Two-electron density-matrix bounds for chlorine dioxide (ClO₂) with O1–Cl–O2 at 180°, (13e, 9o)

The model geometry is C2v, with these bond lengths in Å: each Cl–O 1.50. Angle: O1–Cl–O2 118°. From there the angle O1–Cl–O2 is set to 180°. H is the Coulomb Hamiltonian of 13 electrons in the 9 natural orbitals of a ²B₁ CASSCF/cc-pVDZ solution, with 10 inner orbitals (6 a₁, 1 b₁, 3 b₂) kept full. This finite model is defined by its integrals in double precision, and its lower bounds say nothing about the continuum.

Orbitals (C2v labels; main atomic weights):
1 (b₂): σ(Cl–O); O 2p 62%, Cl 3p 36%
2 (b₁): π(Cl–O); Cl 3p 67%, O 2p 33%
3 (a₁): π(Cl–O); Cl 3p 69%, O 2p 31%
4 (a₁): σ*(Cl–O); O 2p 64%, Cl 3s 20%
5 (a₂), 6 (b₂): nonbonding π; O 2p 98%
7 (b₁): π*(Cl–O); O 2p 67%, Cl 3p 33%
8 (a₁): π*(Cl–O); O 2p 68%, Cl 3p 32%
9 (b₂): σ*(Cl–O); Cl 3p 54%, O 2p 30%

The determinant Φ with occupations |222222100⟩ and unpaired spins up lies at −608.7626 hartree. E is H's lowest doublet eigenvalue, in millihartree (mEh) from there, and −E will be called the correlation energy. How closely does each positivity condition bound E, and what does it forbid?

Energy bounds are rounded outwards (lower ones down, upper ones up). The gaps and percentages that follow come from the printed numbers, and are rounded down where marked ≥.

⟨H⟩ is linear in the one- and two-electron density matrices (the moments), so its minimum under conditions that every state obeys is a lower bound, here certified in interval arithmetic. The minimizing moments are called the optimum. With annihilators a, occupations n = a†a and their total N, ⟨B†B⟩ ≥ 0 for any linear combination B of monomials aa (D), a†a† (Q) or a†a (G). For aaa (T1) or a†aa (T2), the three-electron terms cancel in ⟨B†B + BB†⟩ ≥ 0. With S_z = S = 1/2, the sum rules are ⟨X(N↑ − 7)⟩ = ⟨X(N↓ − 6)⟩ = ⟨XS₊⟩ = 0 for X = 1 or a†a. They fix 21 ↑↑, 42 ↑↓ and 15 ↓↓ electron pairs, and 1, 6 and 3 hole pairs. The 1,271 distinct moments fill blocks of these sizes.
operators | A₁ | A₂ | B₁ | B₂
D, Q, ΔS_z = 0 | 23 | 18 | 18 | 22
D, Q, ΔS_z = ±1 | 7 | 9 | 9 | 11
G, ΔS_z = 0 | 46 | 36 | 36 | 44
G, ΔS_z = ±1 | 23 | 18 | 18 | 22
T1, ΔS_z = ±1/2 | 81 | 83 | 79 | 81
T1, ΔS_z = ±3/2 | 19 | 25 | 21 | 19
T2, ΔS_z = ±1/2 | 270 | 258 | 255 | 270
T2, ΔS_z = ±3/2 | 81 | 83 | 79 | 81

H couples Φ by V = 211 mEh to a function with occupations |222220120⟩ that lies Δ = 427 above it, so those two alone reach about Δ/2 − √(V² + Δ²/4) = −87. Full CI (473 ²B₁ functions) gives a state Ψ with the leading weights |222222100⟩ 0.826, |222220120⟩ 0.055, |222211210⟩ 0.048, |222121111⟩ 0.013, |222112201⟩ 0.0081, |221211220⟩ 0.0072 and occupations 1.989, 1.987, 1.969, 1.948, 1.929, 1.802, 1.083, 0.242, 0.051. Another doublet lies only about 16 mEh higher, so an optimum may resemble a mixture of states more than Ψ. Ψ proves E ≤ −212.602 and is numerically exact, so a lower bound's gap to that is its own slack. Among cheaper upper bounds, CISD (75 functions) gives −178, CISDT (245 functions) gives −201.0 and CISDTQ (422 functions) gives −210.5, with excitations counted by orbital occupations.

In the ladder, Pauli caps each spin orbital at one electron. An eigenvalue is the least value of a condition's mean square over B with coefficients of norm 1, and the last column has those below −10⁻⁵ of the next two conditions, at each optimum.
conditions | E ≥ | gap | gap over −E | seconds | eigenvalues
D | −15818 | 15605.398 | 7340% | 0.6 | Q −4.7, G −29
D+Pauli | −13711 | 13498.398 | 6349% | 0.7 | Q −1.0, G −10
DQ | −1040 | 827.398 | 389% | 0.8 | G −1.3, T1 −0.44
DG | −294.5 | 81.898 | 39% | 0.9 | Q −0.20, T1 −0.18
DQG | −229.58 | 16.978 | 8.0% | 1.1 | T1 −0.014, T2 −0.019
DQG+T1 | −227.64 | 15.038 | 7.1% | 2.4 | T2 −0.014
DQG+T2 | −214.457 | 1.855 | 0.87% | 18 | –
DQG+T1+T2 | −214.457 | 1.855 | 0.87% | 20 | –

D alone lets orbital 4 [σ*(Cl–O)] hold 5.69 electrons, and Pauli closes 14% of the D gap.

The D+Pauli optimum violates Q, for example on orbitals 4 [σ*(Cl–O)] and 6 [nonbonding π]. For B = a†₄↓a†₆↓, B†B = (1−n₄↓)(1−n₆↓) = 1 − n₄↓ − n₆↓ + n₄↓n₆↓ has the mean 0.006 in Ψ, but −1.000 in that optimum. In all, Q closes 94% of the D+Pauli gap. Imposing this inequality alone gains next to nothing. All of Q on these 2 orbitals gives E ≥ −13672, or 0.3% of the gain from Q.

The DQ optimum violates G, for example on orbitals 7, 8 [π*(Cl–O)]. Take B₁ = a†₈↓a₇↓ and B₂ = a†₇↑a₈↑.
rounded mean of | Ψ | DQ
B₁†B₁ = n₇↓(1−n₈↓) = n₇↓ − n₇↓n₈↓ | 0.047 | 0.063
B₂†B₂ = (1−n₇↑)n₈↑ = n₈↑ − n₇↑n₈↑ | 0.000 | 0.046
B₁†B₂ = a†₇↓a₈↓a†₇↑a₈↑ = a†₇↑a†₇↓a₈↓a₈↑ | 0.000 | −0.213
In the last column the cross term's size exceeds the Cauchy–Schwarz limit √(0.063×0.046) = 0.054. For B = B₁ + B₂, ⟨B†B⟩ = 0.063 + 0.046 − 2×0.213 = −0.317, against 0.047 in Ψ. In all, G closes 98% of the DQ gap. Imposing this 2×2 block alone gains next to nothing. All of G on these 2 orbitals gains next to nothing.

The DG optimum violates Q, for example on orbitals 5 [nonbonding π] and 7 [π*(Cl–O)]. For B = a†₅↓a†₇↑, B†B = (1−n₅↓)(1−n₇↑) = 1 − n₅↓ − n₇↑ + n₅↓n₇↑ has the rounded mean 0.000 in Ψ, but −0.067 in that optimum. In all, Q closes 79% of the DG gap. Imposing this inequality alone gives E ≥ −293.3, or 1.8% of the gain from Q. All of Q on these 2 orbitals gives E ≥ −289.4, or 7.9% of that gain.

The DQG optimum violates T1, for example on orbitals 1 [σ(Cl–O)] and 4, 9 [σ*(Cl–O)]. For B = a₉↓a₄↓a₁↓ (braces are anticommutators), {B†, B} = n₁↓n₄↓n₉↓ + (1−n₁↓)(1−n₄↓)(1−n₉↓) = 1 − n₁↓ − n₄↓ − n₉↓ + n₁↓n₄↓ + n₁↓n₉↓ + n₄↓n₉↓ has the mean 0.001 in Ψ, but −0.006 in that optimum. In all, T1 closes 11% of the DQG gap. Imposing this inequality alone gives E ≥ −229.19, or 20% of the gain from T1. All of T1 on these 3 orbitals gives E ≥ −228.73, or 44% of that gain.

The DQG optimum violates T2, for example on orbitals 4 [σ*(Cl–O)], 8 [π*(Cl–O)] and 9 [σ*(Cl–O)]. Take B₁ = a†₄↓a₉↑a₈↑ and B₂ = a†₈↓a₉↑a₄↑.
rounded mean of | Ψ | DQG
{B₁†, B₁} = (1−n₄↓)n₈↑n₉↑ + n₄↓(1−n₈↑)(1−n₉↑) = n₄↓ − n₄↓n₈↑ − n₄↓n₉↑ + n₈↑n₉↑ | 0.849 | 0.777
{B₂†, B₂} = n₄↑(1−n₈↓)n₉↑ + (1−n₄↑)n₈↓(1−n₉↑) | 0.010 | 0.001
{B₁†, B₂} = −[n₉↑ + (1−n₉↑)]a†₈↑a†₈↓a₄↓a₄↑ = −a†₈↑a†₈↓a₄↓a₄↑ | 0.070 | 0.080
In the last column the cross term's size exceeds the Cauchy–Schwarz limit √(0.777×0.001) = 0.028. For B = B₁ − 7B₂, ⟨B†B + BB†⟩ = 0.777 + 49×0.001 − 14×0.080 = −0.294, against 0.359 in Ψ. In all, T2 closes 89% of the DQG gap. Imposing this 2×2 block alone gives E ≥ −229.44, or 0.9% of the gain from T2. All of T2 on these 3 orbitals gives E ≥ −229.22, or 2.4% of that gain.

The DQG+T1 optimum violates T2, for example on orbitals 4 [σ*(Cl–O)], 7 [π*(Cl–O)] and 9 [σ*(Cl–O)]. Take B₁ = a†₄↑a₇↓a₄↓ and B₂ = a†₉↑a₉↓a₇↓.
rounded mean of | Ψ | DQG+T1
{B₁†, B₁} = (1−n₄↑)n₄↓n₇↓ + n₄↑(1−n₄↓)(1−n₇↓) = n₄↑ − n₄↑n₄↓ − n₄↑n₇↓ + n₄↓n₇↓ | 0.0152 | 0.0171
{B₂†, B₂} = n₇↓(1−n₉↑)n₉↓ + (1−n₇↓)n₉↑(1−n₉↓) | 0.0154 | 0.0063
{B₁†, B₂} = −[n₇↓ + (1−n₇↓)]a†₄↓a†₉↑a₉↓a₄↑ = −a†₄↓a†₉↑a₉↓a₄↑ | 0.0126 | 0.0129
In the last column the cross term's size exceeds the Cauchy–Schwarz limit √(0.0171×0.0063) = 0.0104. For B = B₁ − 2B₂, ⟨B†B + BB†⟩ = 0.0171 + 4×0.0063 − 4×0.0129 = −0.0093, against 0.0264 in Ψ. In all, T2 closes 88% of the DQG+T1 gap. Imposing this 2×2 block alone gives E ≥ −227.60, or 0.3% of the gain from T2. All of T2 on these 3 orbitals gives E ≥ −227.59, or 0.4% of that gain.

The optima's moments, here and above, are uncertified. In this selection, n with no arrow counts both spins, and S is an orbital's spin.
rounded mean of | Ψ | DQG+T1+T2 | DQG+T1 | DQG | DQ
n₁ | 1.989 | 1.988 | 1.982 | 1.982 | 1.952
n₂ | 1.987 | 1.986 | 1.983 | 1.984 | 1.916
n₃ | 1.969 | 1.969 | 1.966 | 1.966 | 1.873
n₄ | 1.948 | 1.945 | 1.935 | 1.927 | 1.465
n₅ | 1.929 | 1.922 | 1.906 | 1.907 | 1.592
n₆ | 1.802 | 1.800 | 1.791 | 1.782 | 1.286
n₇ | 1.083 | 1.078 | 1.042 | 1.054 | 1.414
n₈ | 0.242 | 0.259 | 0.337 | 0.339 | 0.927
n₉ | 0.051 | 0.053 | 0.058 | 0.057 | 0.573
a†₈↑a†₈↓a₆↓a₆↑ | −0.221 | −0.217 | −0.222 | −0.231 | −0.395
a†₉↑a†₉↓a₄↓a₄↑ | −0.072 | −0.074 | −0.086 | −0.103 | −0.295
a†₈↑a†₈↓a₄↓a₄↑ | −0.070 | −0.072 | −0.076 | −0.080 | −0.010
S₆·S₈ | −0.043 | −0.042 | −0.039 | −0.035 | 0.002
S₄·S₉ | −0.019 | −0.018 | −0.019 | −0.016 | 0.001

So −214.457 ≤ E ≤ −212.602. CISD provably holds at least 178/229.58 ≥ 77.5% of the correlation energy by DQG, and 178/214.457 ≥ 83.0% by DQG+T1+T2.